Inner projections for two anyons with statistics parameter 1/3 in a trap, with inverse-quartic repulsion

Two anyons in a plane gain the phase exp(iπα), α = 1/3, on exchange, and their wavefunction vanishes at contact. They have H = ½(p₁² + p₂² + r₁² + r₂²) + V in oscillator units, with V = 80/r⁴ at distance r. E is the second level with relative angular momentum −2 + α and an unexcited centre of mass.

Bounds are rounded outwards (lower ones down, upper ones up). Gaps come from the printed numbers.

Write the state as f(r) times the free r^(5/3) exp(−r²/4). On f, H = 11/3 + K + V, and means ⟨…⟩ have the weight r^(13/3) exp(−r²/2). Here Krᵏ = k rᵏ − k(k + 10/3) rᵏ⁻², so Kr = −(13/3)/r + r, Kr² = −32/3 + 2r², Kr³ = −19r + 3r³ and Kr⁴ = −(88/3)r² + 4r⁴. Its levels are 0, 2, 4, 6, 8, … ⟨Krᵏ⟩ = 0 and ⟨r⟩ = μ = √2 Γ(19/6)/Γ(8/3) ≈ 2.204228 give ⟨r⁻¹⟩ = (3/13)μ, ⟨r²⟩ = 16/3, ⟨r³⟩ = (19/3)μ, ⟨r⁴⟩ = 352/9, ⟨r⁵⟩ = (475/9)μ, ⟨r⁶⟩ = 9856/27, ⟨r⁷⟩ = (14725/27)μ, ⟨r⁸⟩ = 335104/81, ⟨r⁹⟩ = (544825/81)μ, ⟨r¹⁰⟩ = 13404160/243, ⟨r¹¹⟩ = (23427475/243)μ and ⟨r¹²⟩ = 616591360/729.

Schwarz's inequality gives V ≥ |g⟩⟨g|/⟨g²/V⟩ for any g. Choosing g = (K − ε)f makes this weaker repulsion solvable: it lifts as many of K's levels above ε as the quadratic form G = ⟨fg⟩ + ⟨g²/V⟩ has negative directions. Try f = 1 − (3/16)r², with Kf = 2 − (3/8)r² and 1/V = r⁴/80:
⟨f²⟩ = ⟨1 − (3/8)r² + (9/256)r⁴⟩ = 1 − 2 + 11/8 = 3/8
⟨r⁴f²⟩ = ⟨r⁴ − (3/8)r⁶ + (9/256)r⁸⟩ = 352/9 − 1232/9 + 1309/9 = 143/3.
So G = (143/240)(ε − 2)² − (3/8)(ε − 2), negative from 2.000 to 2.629. Hence E − 11/3 ≥ 2.629.

At ε = 4.364, two of three levels must be lifted:
f = 1 − 0.4341r + 0.01769r² − 0.01665r³ + 0.006241r⁴
g ≈ 1.8811/r − 4.55269 + 1.77666r − 0.224888r² + 0.0227106r³ − 0.00227172r⁴ (used unrounded)
⟨fg⟩ ≈ −0.1543
⟨g²/V⟩ ≈ 0.09613;
f = 1 − 0.6912r − 2.363r² + 2.56r³ − 0.537r⁴
g ≈ 2.9952/r + 20.8413 − 46.3148r + 21.3381r² − 3.49184r³ + 0.195468r⁴ (used unrounded)
⟨fg⟩ ≈ −16.5574
⟨g²/V⟩ ≈ 16.5480.
G ≈ [[−0.05817, −0.000411], [−0.000411, −0.0094]] is negative definite, so E − 11/3 ≥ 4.364. Bazley's projection on 2, 3, 4, 8 and 16 of K's eigenfunctions gives 4.000, 4.159, 4.265, 4.3646 and 4.36722.

Building f from the first n of 1, r, r², …, with Rayleigh–Ritz in the same, encloses E − 11/3. Gaps are relative to V's shift of this level, about 2.37.
n | lower | upper | gap | time
3 | 3.99 | 11.62 | 322% | 10 ms
4 | 3.99 | 4.99 | 42% | 10 ms
6 | 4.3662 | 4.3706 | 0.19% | 20 ms
8 | 4.36715 | 4.36777 | 0.026% | 30 ms
12 | 4.367347 | 4.367370 | 0.00097% | 60 ms
16 | 4.3673510 | 4.3673528 | 7.6×10⁻⁵% | 0.11 s
24 | 4.3673516012 | 4.3673516090 | 3.3×10⁻⁷% | 0.25 s
So 8.0340182678 ≤ E ≤ 8.0340182757.